The anatomy of a DQG certificate for disulfur difluoride (FSSF), (6e, 6o)

The model geometry is C2, with these bond lengths in Å: S1–F1, S2–F2 1.65; S1–S2 1.92. Angle: F1–S1–S2 108°. Dihedral: F1–S1–S2–F2 −89°. H is the Coulomb Hamiltonian of 6 electrons in the 6 natural orbitals of a ¹A CASSCF/cc-pVDZ solution, with 22 inner orbitals (11 a, 11 b) kept full. This finite model is defined by its integrals in double precision, and its lower bounds say nothing about the continuum.

Orbitals (C2 labels; main atomic weights):
1 (a): σ(S1–S2); S 3p 92%
2 (a): σ(S–F); F 2p 72%, S 3p 26%
3 (b): σ(S–F); F 2p 71%, S 3p 26%
4 (b): σ*(S–F); S 3p 54%, F 2p 22%, non-valence 11%
5 (a): σ*(S–F); S 3p 54%, F 2p 22%, non-valence 15%
6 (b): σ*(S1–S2); S 3p 71%, S 3s 9%, non-valence 17%

The determinant Φ with occupations |222000⟩ lies at −993.8649 hartree. E is H's lowest singlet eigenvalue, in millihartree (mEh) from there, and −E will be called the correlation energy. Which spin and symmetry blocks of the D, Q and G conditions carry the lower bound, and which squares hold its slack?

Energy bounds are rounded outwards (lower ones down, upper ones up). The gaps and percentages that follow come from the printed numbers, except the channels' shares in Φ and Ψ, which are rounded to add up to 100%.

⟨H⟩ is linear in the one- and two-electron density matrices (the moments), so its minimum under conditions that every state obeys is a lower bound, here certified in interval arithmetic. The minimizing moments are called the optimum. With annihilators a, occupations n = a†a and their total N, ⟨B†B⟩ ≥ 0 for any linear combination B of monomials aa (D), a†a† (Q) or a†a (G). For aaa (T1) or a†aa (T2), the three-electron terms cancel in ⟨B†B + BB†⟩ ≥ 0. T2′ is ⟨B†B + CC†⟩ ≥ 0, where C is of type a†aa and B adds single annihilators to it. The moments are spin-invariant, and obey the sum rules ⟨X(N − 6)⟩ = ⟨XS_z⟩ = 0 for X = 1 or a†a. So the 6 electrons form 6 singlet and 9 triplet pairs, as do the 6 holes. The singlet operators are P(p,q) = (a_p↑a_q↓ + a_q↑a_p↓)/√2, P(p,p) = a_p↑a_p↓ and C(p,q) = (a†_p↑a_q↑ + a†_p↓a_q↓)/√2, and the triplets are represented by R(p,q) = a_p↑a_q↑ and M(p,q) = a†_p↑a_q↓. Each condition thus splits into a singlet and a triplet channel, which are matrices with a row for each operator.

Full CI (92 ¹A functions) gives a state Ψ with the leading weights |222000⟩ 0.958, |211110⟩ 0.016, |022002⟩ 0.0046, |202020⟩ 0.0042, |220200⟩ 0.0041, |220020⟩ 0.0038 and occupations 1.983, 1.966, 1.966, 0.036, 0.034, 0.014. Ψ proves E ≤ −67.1746 and is numerically exact, so a lower bound's gap to that is its own slack. DQG gives E ≥ −67.996 in 0.04 s, a gap of 0.8214 mEh, or 1.2% of the correlation energy.

The multipliers found write H − L = Σ w B†B, with L the bound and w ≥ 0 in mEh, up to the sum rules and the spin average. So in Φ the squares add up to −L = 67.996 mEh. These are the largest, with the leading terms of each normalized B (all such details are uncertified).
block | terms of B that annihilate Φ | its other terms | w | ⟨B†B⟩ in Φ | product
G singlet B | 0.56 C(3,5) − 0.54 C(2,4) − 0.53 C(1,6) + … | 0.08 C(5,3) − 0.08 C(4,2) − 0.06 C(6,1) + 0.03 C(4,1) − 0.02 C(6,2) | 893 | 0.017 | 15.2
G singlet A | 0.56 C(2,5) − 0.54 C(3,4) − 0.30 C(6,6) + … | −0.34 C(1,1) + 0.17 C(3,3) + 0.17 C(2,2) + 0.08 C(5,2) − 0.08 C(4,3) + … | 1123 | 0.012 | 13.5
G triplet B | 0.56 M(3,5) − 0.54 M(2,4) + 0.29 M(4,5) + … | −0.07 M(5,3) + 0.07 M(4,2) + 0.02 M(6,2) + 0.01 M(6,1) + … | 760 | 0.011 | 8.36
G triplet A | 0.53 M(2,5) − 0.51 M(3,4) + 0.43 M(1,1) + … | −0.07 M(5,2) + 0.07 M(4,3) + 0.02 M(6,3) | 719 | 0.010 | 7.19
That is 65% of the sum.

In Ψ they add up to the gap, and the bound would be exact if every B annihilated Ψ. These are the largest there.
block | terms of B that annihilate Φ | its other terms | w | ⟨B†B⟩ in Ψ | product
G singlet B | 0.45 C(4,5) − 0.43 C(3,2) − 0.42 C(2,3) + … | −0.03 C(5,3) + 0.03 C(4,2) − 0.02 C(6,1) + … | 1553 | 0.000066 | 0.102
G triplet B | 0.56 M(3,5) − 0.54 M(2,4) + 0.29 M(4,5) + … | −0.07 M(5,3) + 0.07 M(4,2) + 0.02 M(6,2) + 0.01 M(6,1) + … | 760 | 0.00011 | 0.0836
G triplet A | 0.53 M(2,5) − 0.51 M(3,4) + 0.43 M(1,1) + … | −0.07 M(5,2) + 0.07 M(4,3) + 0.02 M(6,3) | 719 | 0.000094 | 0.0676
G singlet B | 0.72 C(1,6) − 0.32 C(2,4) + 0.31 C(3,5) + … | 0.05 C(6,1) + 0.03 C(5,3) − 0.03 C(4,1) − 0.03 C(4,2) | 547 | 0.00012 | 0.0656
That is 39% of the sum.

Each channel's share of those two sums, over all its squares before rounding, and the bound without it:
channel | rows | in Φ | in Ψ | E ≥ without it | factor on the gap
D singlet | 21 | 5% | 9% | −68.882 | ×2.08
D triplet | 15 | < 1% | 1% | −68.004 | ×1.01
Q singlet | 21 | 7% | 9% | −68.383 | ×1.47
Q triplet | 15 | < 1% | 4% | −68.016 | ×1.02
G singlet | 36 | 56% | 41% | −111.3 | ×53.7
G triplet | 36 | 32% | 36% | −71.19 | ×4.89

Without the G singlet, the optimum violates G, for example on orbitals 2, 3 [σ(S–F)] and 4, 5 [σ*(S–F)]. Take B₁ = a†₅↓a₂↓, B₂ = a†₂↑a₅↑ and B₃ = a†₃↑a₄↑.
rounded mean of | Ψ | optimum
B₁†B₁ = n₂↓(1−n₅↓) = n₂↓ − n₂↓n₅↓ | 0.975 | 0.967
B₂†B₂ = (1−n₂↑)n₅↑ = n₅↑ − n₂↑n₅↑ | 0.009 | 0.033
B₃†B₃ = (1−n₃↑)n₄↑ = n₄↑ − n₃↑n₄↑ | 0.009 | 0.031
B₁†B₂ = a†₂↓a₅↓a†₂↑a₅↑ = a†₂↑a†₂↓a₅↓a₅↑ | −0.065 | −0.177
B₁†B₃ = a†₂↓a₅↓a†₃↑a₄↑ = −a†₂↓a†₃↑a₅↓a₄↑ | 0.064 | 0.170
B₂†B₃ = a†₅↑a₂↑a†₃↑a₄↑ = −a†₃↑a†₅↑a₄↑a₂↑ | −0.008 | 0.000
For B = B₁ + 2B₂ − 2B₃, the last column gives ⟨B†B⟩ = 0.967 + 4×0.033 + 4×0.031 − 4×0.177 − 4×0.170 − 8×0.000 = −0.165, against 0.595 in Ψ.

Without the G triplet, the optimum violates G, for example on orbital 1 [σ(S1–S2)]. For B = a†₁↑a₁↓, B†B = (1−n₁↑)n₁↓ = n₁↓ − n₁↑n₁↓ has the rounded mean 0.000 in Ψ, but −0.003 in that optimum.

Without the D singlet, the optimum violates D, for example on orbitals 1 [σ(S1–S2)], 5 [σ*(S–F)] and 6 [σ*(S1–S2)]. Take B₁ = a₁↓a₁↑, B₂ = a₆↓a₆↑ and B₃ = a₅↓a₅↑.
rounded mean of | Ψ | optimum
B₁†B₁ = n₁↑n₁↓ | 0.9913 | 0.9907
B₂†B₂ = n₆↑n₆↓ | 0.0050 | 0.0048
B₃†B₃ = n₅↑n₅↓ | 0.0084 | 0.0017
B₁†B₂ = a†₁↑a†₁↓a₆↓a₆↑ | −0.0691 | −0.0739
B₁†B₃ = a†₁↑a†₁↓a₅↓a₅↑ | −0.0036 | −0.0174
B₂†B₃ = a†₆↑a†₆↓a₅↓a₅↑ | 0.0008 | −0.0044
For B = B₁ + 7B₂ + 6B₃, the last column gives ⟨B†B⟩ = 0.9907 + 49×0.0048 + 36×0.0017 − 14×0.0739 − 12×0.0174 − 84×0.0044 = −0.3259, against 0.5953 in Ψ.

Without the Q singlet, the optimum violates Q, for example on orbitals 1 [σ(S1–S2)] and 3 [σ(S–F)]. Take B₁ = a†₁↑a†₁↓ and B₂ = a†₃↑a†₃↓.
rounded mean of | Ψ | optimum
B₁†B₁ = (1−n₁↑)(1−n₁↓) = 1 − n₁↑ − n₁↓ + n₁↑n₁↓ | 0.0081 | 0.0086
B₂†B₂ = (1−n₃↑)(1−n₃↓) = 1 − n₃↑ − n₃↓ + n₃↑n₃↓ | 0.0086 | 0.0012
B₁†B₂ = a₁↓a₁↑a†₃↑a†₃↓ = a†₃↑a†₃↓a₁↓a₁↑ | 0.0011 | −0.0083
In the last column the cross term's size exceeds the Cauchy–Schwarz limit √(0.0086×0.0012) = 0.0032. For B = B₁ + B₂, ⟨B†B⟩ = 0.0086 + 0.0012 − 2×0.0083 = −0.0068, against 0.0189 in Ψ.

Dropping a single symmetry block of G gives these lower bounds, and factors on the gap.
symmetry | rows | singlet | triplet
A | 18 | −75.84 (×10.5) | −68.429 (×1.53)
B | 18 | −105.4 (×46.5) | −70.11 (×3.57)

Adding three-index channels to DQG, one at a time:
added | rows | E ≥ | gap closed | seconds
T1 doublet | 70 | −67.3026 | 84% | 0.1
T1 quartet | 20 | −67.932 | 7.8% | 0.08
T2′ doublet | 222 | −67.1786 | 99.5% | 0.4
T2′ quartet | 90 | −67.3103 | 83% | 0.1
all four | 402 | −67.1783 | 99.5% | 0.6